Heat-bath dynamics of the Blume–Capel chain

Each site of an infinite chain has a spin +, 0 or −. A configuration's weight has a factor 2 for each bond ++ or −−, 1/2 for each bond +− or −+, 4 for each spin 0 and 2 for each spin +. At rate 1 each site is redrawn given all the others. Bound the generator's gap Δ in equilibrium.

All bounds are rounded outwards (lower ones down, upper ones up). The percentage width comes from the printed bounds, as does the percentage after “at least”, which is rounded down.

Minus the generator is H = Σhᵢ, with projectors hᵢ = 1 − (conditional average over site i). In each context, with a dot for that site, the odds of +:0:− are
32:16:1 in +·+
8:8:1 in +·0 0·+
2:4:1 in +·− 0·0 −·+
1:4:2 in 0·− −·0
1:8:8 in −·−

Path coupling gives Δ ≥ κ if a one-site difference between two copies always heals faster, by κ, than it spreads. The difference heals at rate 1, and spreads at the total variation by which it shifts a neighbour's law. When the site beyond is +, 0, −, that is:
difference | either side | worst total
+/0 | 152/833, 22/119, 1/7 | 44/119
+/− | 18/49, 39/119, 39/119 | 36/49
0/− | 22/119, 1/7, 22/119 | 44/119
So κ = 1 − 36/49 = 13/49.

H² is H plus anticommutators, and only nearby ones can be negative. They obey {hᵢ,hⱼ} ≥ −c(hᵢ + hⱼ), with c the largest canonical correlation below 1 between the two sites, given the rest. The leading cases, one for each nonzero value:
context | joint weights | c²
+··+ | [[64,32,2], [32,32,4], [2,4,1]] | 0.0533
+··0 | [[32,32,4], [16,32,8], [1,4,2]] | 0.0649
+··− | [[32,64,16], [16,64,32], [1,8,8]] | 0.0695
0··0 | [[8,8,1], [8,16,4], [1,4,2]] | 693889x² − 54537x + 144 = 0, x = 0.0759
0··− | [[8,16,4], [8,32,16], [1,8,8]] | 693889x² − 55713x + 144 = 0, x = 0.0776
So c ≤ 0.279: H² ≥ (1 − 2c)H gives Δ ≥ 0.442.

The transfer matrix on +, 0, − is [[8,8,1], [4,8,2], [2,8,4]]/2. From 2x³ − 20x² + 39x − 12 = 0 its top eigenvalue is 7.510, with left vector (1, 1.567, 0.3752) and right (1, 0.7836, 0.7504). Unrounded, these give P(++) = 0.2122, P(+0) = 0.1663, P(+−) = 0.0199, P(0+) = 0.1663, P(00) = 0.2607, P(0−) = 0.0624, P(−+) = 0.0199, P(−0) = 0.0624, P(−−) = 0.0299.

Upper bounds. A test function Σₓe^(ikx)uₓ gives Δ ≤ f/S, its Dirichlet form over its variance, per site. Below, [w] is 1 where the string w occurs and 0 elsewhere. For u = spin at k = 0, f sums probability × rate × |change|² over one direction of each move that contributes: +(0→+)+ 0.0565 × 32/49 × 1; +(0→+)0 0.0886 × 8/17 × 1; +(0→+)− 0.0212 × 2/7 × 1; +(−→+)+ 0.00353 × 32/49 × 4; +(−→+)0 0.0111 × 8/17 × 4; +(−→+)− 0.00530 × 2/7 × 4; +(−→0)+ 0.00353 × 16/49 × 1; +(−→0)0 0.0111 × 8/17 × 1; +(−→0)− 0.00530 × 4/7 × 1; 0(0→+)+ 0.0886 × 8/17 × 1; 0(0→+)0 0.139 × 2/7 × 1; 0(0→+)− 0.0332 × 1/7 × 1; 0(−→+)+ 0.0111 × 8/17 × 4; 0(−→+)0 0.0347 × 2/7 × 4; 0(−→+)− 0.0166 × 1/7 × 4; 0(−→0)+ 0.0111 × 8/17 × 1; 0(−→0)0 0.0347 × 4/7 × 1; 0(−→0)− 0.0166 × 4/7 × 1; −(0→+)+ 0.0212 × 2/7 × 1; −(0→+)0 0.0332 × 1/7 × 1; −(0→+)− 0.00796 × 1/17 × 1; −(−→+)+ 0.00530 × 2/7 × 4; −(−→+)0 0.0166 × 1/7 × 4; −(−→+)− 0.00796 × 1/17 × 4; −(−→0)+ 0.00530 × 4/7 × 1; −(−→0)0 0.0166 × 4/7 × 1; −(−→0)− 0.00796 × 8/17 × 1. S is the Fourier sum of the covariances at all distances, and both come from unrounded values. The best few distinct bounds from each length of string, with k the best multiple of π/2 or π/3 for each u:
u | mean | covariance at distance 0, 1, … | k | S | f | Δ ≤
spin | 0.286 | 0.429, 0.120, 0.0338 | 0 | 0.764 | 0.366 | 0.480
[+] | 0.398 | 0.240, 0.0535, 0.0143 | 0 | 0.386 | 0.213 | 0.552
[−] | 0.112 | 0.0996, 0.0173, 0.00432 | 0 | 0.146 | 0.0911 | 0.624
[+] − [0] | −0.0909 | 0.880, 0.132, 0.0313 | 0 | 1.230 | 0.8192 | 0.667
[++] | 0.212 | 0.167, 0.0680, 0.0152 | 0 | 0.3448 | 0.2658 | 0.771
[00] | 0.261 | 0.193, 0.0709, 0.00601 | 0 | 0.349 | 0.360 | 1.04
[+++] | 0.113 | 0.100, 0.0474, 0.0193 | 0 | 0.2455 | 0.2448 | 0.998
[000] | 0.139 | 0.120, 0.0547, 0.0201 | 0 | 0.273 | 0.349 | 1.28
Optimizing u on 2, 3, 4, 5 sites (6, 18, 54, 162 parameters, 0.2 s) gives Δ ≤ 0.4785, 0.4782, 0.4782, 0.4782 at k = 0.

Lower bounds. Let εₘ be the least nonzero level of m consecutive terms with the worst fixed boundary. Terms more than 1 apart commute, so their products are ≥ 0, and ‖h‖ ≤ 1. Squaring the block and adding its translates, as Knabe did, then gives Δ ≥ (mεₘ − 1)/(m − 1). A semidefinite program also finds a γ for which H² − γH splits into positive m-term pieces and positive distant products, so Δ ≥ γ.
m | largest matrix | εₘ ≥ | that boundary | Knabe | unknowns in the program | γ | seconds
2 | 9 | 0.7214 | 0…− | 0.4428 | 27 | 0.465 | 0.04
3 | 27 | 0.6107 | −…− | 0.416 | 324 | 0.4765 | 0.1
4 | 81 | 0.5598 | −…− | 0.413 | – | not run | 0.03
5 | 243 | 0.5338 | −…− | 0.417 | – | not run | 0.3

So 0.4765 ≤ Δ ≤ 0.4782, a width of 0.36% of the upper bound. The level ε₅ exceeds Δ by at least 11%.